Adsorbed layer on the two-sublattice honeycomb lattice, with a hard core, V₃, V₄, V₅ and ε_B

The infinite two-sublattice honeycomb lattice consists of the integer points (x, y) with x − y ≡ 1 (type A) or 2 (type B) mod 3, with metric R² = x² + xy + y². Each site has an occupation n = 0 or 1, and H = Σ V nᵢnⱼ, counting each pair once, with couplings labelled by symmetry class. No two particles may form a pair of class 1, 2 or 2′. A particle also costs ε_B on type B. The particles model adatoms on the fcc (A) and hcp (B) hollows of a (111) face, ignoring any lower symmetry of the substrate.

class | R² | example | pairs per site
1 | 1 | (1,0) to (0,1), A–B | 3/2
2 | 3 | (1,0) to (0,2), A–A | 3/2
2′ | 3 | (2,0) to (0,1), B–B | 3/2
3 | 4 | (1,0) to (−1,0), A–B | 3/2
4 | 7 | (−2,0) to (0,1), A–B | 3
5 | 9 | (−2,0) to (1,0), A–A | 3/2

Bound the least energy per site E₀ at each coverage θ from 0 to close packing, for (V₃, V₄, V₅, ε_B) = (5, −3, 1, 3), (20, 13, −10, 4), (4, 2, 1, 4), (3, 1, 1, 0), (3, 2, 1, 0) and (12, 5, 4, 7).

With spatial averages θ = ⟨n⟩ and P = ⟨nᵢnⱼ⟩, the energy per site is E = (3/2)V₃P₃ + 3V₄P₄ + (3/2)V₅P₅ + (1/2)ε_B θ_B. An inequality that holds in every state of a small cluster can be averaged over all the cluster's symmetry images. That makes it a linear constraint on these moments in any configuration, periodic or not. Below, a, b, c, … are the values on a cluster's sites, in order, and brackets give the classes of their pairs. Coexisting domains of two structures attain the chord between their points (θ, E). Kanamori's method proves a chord to be E₀ by writing E minus the chord as a sum of nonnegative terms. Overall θ = (θ_A + θ_B)/2.

For (5, −3, 1, 3), E = (3/2)θ_B + (15/2)P₃ − 9P₄ + (3/2)P₅. A search of periodic cells suggests these structures, with moments (θ_A, θ_B, P₃, P₄, P₅):
I: the empty lattice; (0, 0, 0, 0, 0); θ = 0, E = 0
II: particles only where 4x − y ≡ 1, 8 mod 18 (12-site cell); (1/6, 1/6, 0, 1/12, 0); θ = 1/6, E = −1/2
III: particles only where 4x − y ≡ 1, 11 mod 12 (8-site cell); (1/4, 1/4, 1/6, 1/12, 1/12); θ = 1/4, E = 1

On the 4-site cluster a (0,−1), b (2,0), c (−1,1), d (0,2) [types ABAA; ac, cd excluded; bd in class 3; ab, bc in 4; ad in 5], the integer N = a−b+c+d has ⟨N⟩ = 3θ_A − θ_B and ⟨N²⟩ = 3θ_A + θ_B − 2P₃ − 4P₄ + 2P₅, so N(N−1) ≥ 0 gives L₁ = θ_B − P₃ − 2P₄ + P₅ ≥ 0.
On the 4-site cluster a (1,0), b (2,0), c (0,1), d (1,3) [types ABBA; ab, ac, bc excluded; bd, cd in 4; ad in 5], N = a+b+c−d has ⟨N⟩ = 2θ_B and ⟨N²⟩ = 2θ_A + 2θ_B − 4P₄ − 2P₅, so N(N−1) ≥ 0 gives L₂ = θ_A − 2P₄ − P₅ ≥ 0.
Chord I–II is exact, as E + 3θ = 3L₁ + (3/2)L₂ + (21/2)P₃ ≥ 0.
On the regular hexagon a (1,0), b (2,0), c (0,1), d (2,1), e (0,2), f (1,2) [types ABBAAB; ab, ac, ad, ae, bc, bd, bf, ce, cf, de, df, ef excluded; af, be, cd in 3], N = a+b+c+d+e+f has ⟨N⟩ = 3θ_A + 3θ_B and ⟨N²⟩ = 3θ_A + 3θ_B + 6P₃, so (N−1)(N−2) ≥ 0 gives L₃ = 1 − 3θ_A − 3θ_B + 3P₃ ≥ 0.
Chord II–III is exact, as E − (18θ − 7/2) = 3L₁ + (3/2)L₂ + (7/2)L₃ ≥ 0.
On the centred triangle a (1,0), b (−1,1), c (0,1), d (0,2) [types AABA; all pairs excluded], only one particle fits, so L₄ = 1 − 3θ_A − θ_B ≥ 0.
On the centred triangle a (1,−1), b (1,0), c (2,0), d (0,1) [types BABB; all pairs excluded], only one particle fits, so L₅ = 1 − θ_A − 3θ_B ≥ 0.
Also 1/4 − θ = (1/8)L₄ + (1/8)L₅, so III is close-packed.

So at chemical potential μ the ground state has θ = 1/6 for −3 < μ < 18. A linear program at fixed θ also bounds E₀, starting from the range that the one-site moments leave each term alone (Fréchet's inequalities). The table gives its bound at the θ of II and III as larger clusters are admitted, and the worst gap there, relative to |E| = 1 of III.

θ | 1/6 | 1/4 | gap
each term alone (Fréchet) | −5/4 | −15/8 | 288%
plus L on ≤ 4 sites | −1/2 | −3/4 | 175%
plus L on ≤ 6 sites | −1/2 | 1 | 0

For (20, 13, −10, 4), E = 2θ_B + 30P₃ + 39P₄ − 15P₅. The candidates are:
I: θ = 0, E = 0
IV: particles only at (1,0), with periods (3,0), (0,3) (6-site √3×√3 cell); (1/3, 0, 0, 0, 1/3); θ = 1/6, E = −5
III: θ = 1/4, E = 15/2

Chord I–IV is exact, as E + 30θ = 15L₂ + 17θ_B + 30P₃ + 69P₄ ≥ 0.
On (0,−1), (0,1), (0,2) [types ABA; bc excluded; ab in 3; ac in 5], (b+c−a)(b+c−a−1) ≥ 0 gives L₆ = θ_A − P₃ − P₅ ≥ 0.
On a (1,0), b (2,0), c (−1,1), d (0,1), e (0,2), f (1,2) [types ABABAB; ab, ac, ad, ae, bd, bf, cd, ce, de, df, ef excluded; af, be in 3; bc, cf in 4], N = a+b+c+d+e+f has ⟨N⟩ = 3θ_A + 3θ_B and ⟨N²⟩ = 3θ_A + 3θ_B + 4P₃ + 4P₄, so (N−1)(N−2) ≥ 0 gives L₇ = 1 − 3θ_A − 3θ_B + 2P₃ + 2P₄ ≥ 0.
Chord IV–III is exact, as E − (150θ − 30) = 2L₃ + (17/2)L₄ + 15L₆ + (39/2)L₇ ≥ 0.
So θ = 1/6 for −30 < μ < 150. At θ = 1/4 the linear program's bound, with Fréchet's inequalities always kept, drops from 15/2 to 73/12 without L₄, 17/4 without L₆ and 17/4 without L₇. No other single L matters there.

For (4, 2, 1, 4), E = 2θ_B + 6P₃ + 6P₄ + (3/2)P₅. The candidates are:
I: θ = 0, E = 0
V: particles only at (1,0), with periods (2,2), (−2,4) (8-site 2×2 cell); (1/4, 0, 0, 0, 0); θ = 1/8, E = 0
IV: θ = 1/6, E = 1/2
VI: particles only at (1,0), (1,2), with periods (2,2), (−2,4) (8-site 2×2 cell); (1/4, 1/4, 1/4, 0, 0); θ = 1/4, E = 2

Chord I–V is exact, as E = 2θ_B + 6P₃ + 6P₄ + (3/2)P₅ ≥ 0.
On a (1,0), b (2,0), c (−1,1), d (0,1), e (2,1), f (0,2), g (1,2) [types ABABAAB; ab, ac, ad, ae, af, bd, be, bg, cd, cf, df, dg, ef, eg, fg excluded; ag, bf, de in 3; bc, cg in 4; ce in 5], N = a+b+c+d+e+f+g has ⟨N⟩ = 4θ_A + 3θ_B and ⟨N²⟩ = 4θ_A + 3θ_B + 6P₃ + 4P₄ + 2P₅, so (N−1)(N−2) ≥ 0 gives L₈ = 1 − 4θ_A − 3θ_B + 3P₃ + 2P₄ + P₅ ≥ 0.
Chord V–IV is exact, as E − (12θ − 3/2) = (3/2)L₈ + (1/2)θ_B + (3/2)P₃ + 3P₄ ≥ 0.
Chord IV–VI is exact, as E − (18θ − 5/2) = (1/4)L₄ + (3/4)L₆ + (9/4)L₈ + (3/2)P₄ ≥ 0.
So θ = 1/8 for 0 < μ < 12 and θ = 1/6 for 12 < μ < 18.

For (3, 1, 1, 0), E = (9/2)P₃ + 3P₄ + (3/2)P₅. The candidates are:
I: θ = 0, E = 0
VII: particles only at (0,1), with periods (3,0), (0,3) (6-site √3×√3 cell); (0, 1/3, 0, 0, 0); θ = 1/6, E = 0
III: θ = 1/4, E = 9/8

Chord I–VII is exact, as E = (9/2)P₃ + 3P₄ + (3/2)P₅ ≥ 0.
Chord VII–III is exact, as E − ((27/2)θ − 9/4) = (3/4)L₅ + (3/2)L₈ ≥ 0.
So θ = 1/6 for 0 < μ < 27/2. At θ = 1/4 the linear program's bound drops from 9/8 to 1 without L₅. No other single L matters there.

For (3, 2, 1, 0), E = (9/2)P₃ + 6P₄ + (3/2)P₅. The candidates are:
I: θ = 0, E = 0
VII: θ = 1/6, E = 0
VI: θ = 1/4, E = 9/8

Chord I–VII is exact, as E = (9/2)P₃ + 6P₄ + (3/2)P₅ ≥ 0.
Chord VII–VI is exact, as E − ((27/2)θ − 9/4) = (3/4)L₅ + (3/2)L₈ + 3P₄ ≥ 0.
So θ = 1/6 for 0 < μ < 27/2.

For (12, 5, 4, 7), E = (7/2)θ_B + 18P₃ + 15P₄ + 6P₅. The candidates are:
I: θ = 0, E = 0
V: θ = 1/8, E = 0
VII: θ = 1/6, E = 7/6
VI: θ = 1/4, E = 43/8

Chord I–V is exact, as E = (7/2)θ_B + 18P₃ + 15P₄ + 6P₅ ≥ 0.
Chord V–VII is exact, as E − (28θ − 7/2) = (7/2)L₈ + (15/2)P₃ + 8P₄ + (5/2)P₅ ≥ 0.
Chord VII–VI is exact, as E − ((101/2)θ − 29/4) = (5/4)L₅ + 6L₈ + 3P₄ ≥ 0.
So θ = 1/8 for 0 < μ < 28 and θ = 1/6 for 28 < μ < 101/2.

The searches whose results were kept took 0.06 s, with candidate clusters and inequalities already listed.